Barta bounds for the 5fδ level of Be³⁺ beside an antiproton at R = 8

An electron in ℝ³ has H = −½Δ − 4/r_A + 1/r_B in atomic units, with A and B fixed 8 apart. With ξ = (r_A+r_B)/8 and η = (r_B−r_A)/8, 5fδ is ρ²e^(2iφ)f(ξ)g(η), in cylindrical ρ and φ, where f has one node and g has one node. We enclose its energy E without any integral.

Bounds are rounded outwards (lower ones down, upper ones up). Gaps come from the printed bounds.

For E = −(1/32)p², 2r_Ar_B(H−E) acts on fg as the sum of
X = −(ξ²−1)∂² − 6ξ∂ + p²(ξ²−1) − 24ξ and Y = −(1−η²)∂² + 6η∂ + p²(1−η²) − 40η.
X's second eigenvalue α and Y's second β grow with p and cancel at 5fδ, so α + β ≥ 0 at some p proves E ≥ −(1/32)p². Barta's inequality, applied between the nodes, keeps them within the ranges of Xf/f and Yg/g for trial functions with the right numbers of nodes. These ratios have poles unless Xf and Yg vanish at the nodes.

From below, take p = 2.683, t = (ξ−1)/(ξ+1) in [0,1), and f = (ξ+1)^(1.473) e^(−2.683ξ)h(t). Then Xf/f has the term (5.366×4.473 − 24)ξ ≥ 0.002118, and the rest is −12.3231 − 5.1157t − [t(1−t)²h″ + (3 − 9.786t − 3.946t²)h′]/h. Put h = (t−0.2778)exp(∫v dt) with v = ℓ + (t−0.2778)(−0.01), where ℓ ≈ 0.0796 has the least degree that makes Xf vanish at 0.2778. That makes the rest
−1.7712 − 0.0358t + 0.0233t² − 0.0196t³ + 0.0018t⁴ − 0.0001t⁵,
which runs from −1.7712 at t = 0 to −1.8016 at 1. Adding the ξ term's 0.002118, α ≥ −1.800.
Put g = (η−0.687)exp(∫v dη) with v = ℓ + (η−0.687)(−0.611 + 0.221η), where ℓ ≈ 3.9032 has the least degree that makes Yg vanish at 0.687. Then Yg/g = 7.1985 − 40η − 7.1985η² − (1−η²)(17.9250 − 6.1533η + 2.4926η² − 0.3372η³ + 0.0488η⁴) + 6η(4.3229 − 0.7628η + 0.221η²) − (−12.5850 − 7.3644η + 1.222η² − 0.442η³), the last bracket coming from differentiating the factor (η−0.687). That is
1.8585 − 0.5447η + 2.4349η² − 4.0481η³ + 2.4438η⁴ − 0.3372η⁵ + 0.0488η⁶,
whose turning and end values are 11.7160 at η = −1, 1.8182 at 0.18, 1.8321 at 0.47, 1.8117 at 0.81 and 1.8560 at 1. So β ≥ 1.811, α + β ≥ 0.011, and E ≥ −(1/32)(2.683)² ≥ −0.22496. Here and below, coefficients are shown rounded, but each step and value uses the exact ones.

From above, take p = 2.66, and f = (ξ+1)^(1.511) e^(−2.66ξ)h(t). Then Xf/f has the term (5.32×4.511 − 24)ξ ≤ −0.00148, and the rest is −12.5715 − 5.3051t − [t(1−t)²h″ + (3 − 9.618t − 4.022t²)h′]/h. Put h = (t−0.2815)exp(∫v dt) with v = ℓ + (t−0.2815)(−0.013), where ℓ ≈ 0.0901 has the least degree that makes Xf vanish at 0.2815. That makes the rest
−2.1955 − 0.0028t + 0.0138t² − 0.0271t³ + 0.0028t⁴ − 0.0002t⁵,
which runs from −2.1955 at t = 0 to −2.2090 at 1. Adding the ξ term's −0.00148, α ≤ −2.197.
Put g = (η−0.686)exp(∫v dη) with v = ℓ + (η−0.686)(−0.99 + 0.802η), where ℓ ≈ 3.8874 has the least degree that makes Yg vanish at 0.686. Then Yg/g = 7.0756 − 40η − 7.0756η² − (1−η²)(19.3130 − 12.4625η + 9.6968η² − 2.4704η³ + 0.6432η⁴) + 6η(4.5665 − 1.5402η + 0.802η²) − (−13.3135 − 6.1708η + 1.98η² − 1.604η³)
= 1.0761 + 6.0324η − 8.6804η² − 3.5760η³ + 9.0536η⁴ − 2.4704η⁵ + 0.6432η⁶,
whose turning and end values are 2.1065 at η = −1, −3.5794 at −0.65, 2.0949 at 0.35, 1.5831 at 0.80 and 2.0784 at 1. So β ≤ 2.107, α + β ≤ −0.09, and E ≤ −(1/32)(2.66)² ≤ −0.2211.

At p = 2.683, α's floor −1.800 becomes −6.46 with the node 0.2778 at 0.2678, −3.38 with the node 0.2778 at 0.2878 and −1.784 without the coefficient −0.01. At p = 2.683, β's floor 1.811 becomes −5.03 with the node 0.687 at 0.637, −7.09 with the node 0.687 at 0.737, 0.72 without the coefficient −0.611 and 1.44 without the coefficient 0.221. A floor can rise here because the certificate's numbers were rounded. Without (ξ+1)^(1.473), Xf/f would fall like −7.902ξ and give no bound.

Tuning p, the nodes and the polynomials in the two exponents, of the listed degrees in t and η, gives these bounds on E. It starts from a fit to the finite-difference results below. The slack is how far the floors lie under α and β at the true p.
degrees | lower | upper | gap/(−E) | slack under α, β | time
1, 1 | −0.232 | −0.139 | 41% | 0.005, 0.9 | 60 ms
1, 2 | −0.226 | −0.208 | 8.0% | 0.005, 0.1 | 60 ms
2, 3 | −0.2247 | −0.2219 | 1.2% | 0.0003, 0.02 | 70 ms
2, 4 | −0.22453 | −0.22407 | 0.20% | 0.0003, 0.006 | 70 ms
3, 5 | −0.22450 | −0.22436 | 0.062% | <10⁻⁶, 0.001 | 80 ms
4, 7 | −0.2244828 | −0.2244761 | 0.0030% | <10⁻⁶, 9×10⁻⁵ | 0.1 s
5, 9 | −0.22448214 | −0.22448147 | 0.00030% | <10⁻⁶, 2×10⁻⁵ | 0.2 s

Finite differences, uncertified, give E ≈ −0.224482 and α = −β ≈ −1.827, with f vanishing at t ≈ 0.278 and g vanishing at η ≈ 0.687.